Onsager's lower bound for Au¹⁸⁺

The gold ion Au¹⁸⁺ has 61 electrons and a fixed nucleus, with H = Σᵢ(−½∇ᵢ² − 79/rᵢ) + W (continuum, nonrelativistic, atomic units), where W sums 1/rᵢⱼ over 1830 pairs. Bound its lowest energy E by replacing W with a one-electron potential.

Bounds are rounded outwards (lower ones down, upper ones up). Gaps and percentages come from the printed numbers.

The Hartree–Fock determinant [Kr] 4d¹⁰ 4f¹⁴ 5s ²S gives E ≤ −17750. Its repulsion, 5862, is a spherical Hartree energy of 6187 less X = 325 for exchange and self-interaction. Dropping W leaves hydrogenic shells with 2, 8, 18, 32 and 1 electrons, so E ≥ −79²(2/2 + 8/8 + 18/18 + 32/32 + 1/50) ≥ −25089.

Smear each electron into a unit cloud ∝ exp(−|x − xᵢ|²/s²). By Newton's theorem two clouds repel by at most 1/rᵢⱼ, and the 61 clouds minus any screening charge σ have positive Coulomb energy, a square that we drop. If σ is a sum of Gaussians with charges q and radii a,

W ≥ Σᵢu(rᵢ) − D,  u(r) = Σq erf(r/√(a² + s²))/r − 1/(√(2π)s),  D = ΣΣqq′/√(π(a² + a′²)).

The electrons are now independent, so E is at least the sum of the 61 lowest levels of −½∇² − 79/r + u, less D. One Gaussian, with q = 51.2, a = 0.2 and s = 0.056, makes u = 51.2 erf(r/√0.043136)/r − 1/(0.056√(2π)) and D = 51.2²/(0.2√(2π)) ≤ 5229.02. Sturm counts bound the levels from below, per electron: 1s² −2850.49, 2s² −522.75, 2p⁶ −518.98, 3s² −134.32, 3p⁶ −128.41, 3d¹⁰ −115.35, 4s² −53.77, 4p⁶ −50.51, 4d¹⁰ −43.66, 4f¹⁴ −32.94, 5s −32.53, so E ≥ −13393.85 − 5229.02 ≥ −18623.

Mean radii run from 0.019 to 0.91, so let each electron take, at each r, the allowed s that makes u largest. Each row refits the parameters (the first four rows start from the later ones), and its gap is measured from −17750.

Gaussians in σ | total charge | allowed widths | E ≥ | gap | gap/X | seconds
1 | 51.2 | 0.056 | −18623 | 873 | 2.69 | 1
4 | 60.8 | 0.046 | −18340 | 590 | 1.82 | 1
4 | 60.4 | 0.028, 0.086 | −18154 | 404 | 1.24 | 1
4 | 60.69 | 0.022, 0.049, 0.12 | −18106 | 356 | 1.10 | 1
1 | 49.5 | all | −18460 | 710 | 2.18 | 0.8
2 | 59.1 | all | −18095 | 345 | 1.06 | 1
3 | 60.3 | all | −18065 | 315 | 0.969 | 2
4 | 60.5 | all | −18062 | 312 | 0.960 | 4

Of the first row's gap, more Gaussians alone remove 32%, free widths alone 19%, and both 64%.

With the single width 0.046, (q, a) = (1.5, 0.046), (4.9, 0.064), (16.8, 0.13), (37.6, 0.39) gives D ≤ 5855.89 and, per electron, the lower bounds 1s² −2791.38, 2s² −488.51, 2p⁶ −478.58, 3s² −128.49, 3p⁶ −121.21, 3d¹⁰ −104.75, 4s² −43.43, 4p⁶ −40.08, 4d¹⁰ −33.28, 4f¹⁴ −24.05, 5s −23.80, so E ≥ −12483.64 − 5855.89 ≥ −18340.

The last row's (q, a) = (1.8, 0.019), (6.1, 0.055), (16.4, 0.14), (36.2, 0.39) gives D ≤ 6081.62 (the unrounded sum of self-energies near 68.0, 270, 766, 1340 and cross terms near 213, 236, 188, 750, 633, 1617). At a few radii, with one term for each Gaussian and the smeared electron's self-energy last, adding the terms as rounded:

r | best s | u(r) | screened charge 79 − ru
0.01 | 0.013 | 83 + 121 + 131 + 105 − 31 = 409 | 74.9
0.03 | 0.018 | 54 + 109 + 129 + 104 − 22 = 374 | 67.8
0.1 | 0.039 | 18.0 + 58.8 + 109.8 + 102.0 − 10.2 = 278.4 | 51.2
0.3 | 0.091 | 6.0 + 20.3 + 54.1 + 85.7 − 4.4 = 161.7 | 30.5
1 | 0.36 | 1.80 + 6.10 + 16.40 + 35.92 − 1.11 = 59.11 | 19.9

Its lowest levels, beside those of the bare nucleus:

subshell | electrons | −79²/2n² | level ≥ | running sum
1s | 2 | −3121 | −2727.21 | −5454.42
2s | 2 | −780 | −472.84 | −6400.10
2p | 6 | −780 | −456.91 | −9141.56
3s | 2 | −347 | −124.15 | −9389.86
3p | 6 | −347 | −116.31 | −10087.72
3d | 10 | −347 | −101.28 | −11100.52
4s | 2 | −195 | −39.01 | −11178.54
4p | 6 | −195 | −35.53 | −11391.72
4d | 10 | −195 | −28.99 | −11681.62
4f | 14 | −195 | −20.09 | −11962.88
5s | 1 | −125 | −17.35 | −11980.23

So E ≥ −11980.23 − 6081.62 ≥ −18062, and the gap of 312 is 1.8% of the upper bound's size and 5.3% of the repulsion. Deleting each Gaussian in turn, without refitting, costs 71, 362, 1085 and 1543.

Evaluating each step in the determinant splits the gap (uncertified):

source | first row | last row
smearing | 368 | 136
square: clouds about their mean | 228 | 172
square: that mean minus σ | 226 | 1
the rest: orbital relaxation, mesh and rounding | 51 | 3

The hole energy, u minus the potential of σ, stands in for exchange. Per electron:

orbital | ⟨r⟩ | s there | exchange | hole energy | ratio
1s | 0.019 | 0.015 | −27.7 | −42.0 | 1.5
2s | 0.081 | 0.033 | −11.4 | −19.8 | 1.7
2p | 0.068 | 0.030 | −11.3 | −22.0 | 1.9
3s | 0.20 | 0.064 | −5.74 | −10.4 | 1.8
3p | 0.19 | 0.062 | −5.60 | −11.0 | 2.0
3d | 0.17 | 0.057 | −5.44 | −11.5 | 2.1
4s | 0.45 | 0.13 | −3.00 | −5.44 | 1.8
4p | 0.45 | 0.13 | −2.84 | −5.45 | 1.9
4d | 0.45 | 0.13 | −2.57 | −5.34 | 2.1
4f | 0.46 | 0.13 | −2.13 | −5.00 | 2.3
5s | 0.91 | 0.32 | −0.801 | −2.26 | 2.8

Summed over the determinant's electrons, hole energies overshoot exchange by 29, 81, 102, 88 and 1.5 in shells n = 1, 2, 3, 4 and 5. The gap is 19 times the 5s orbital's binding energy, 16.2, far too coarse for ionization energies.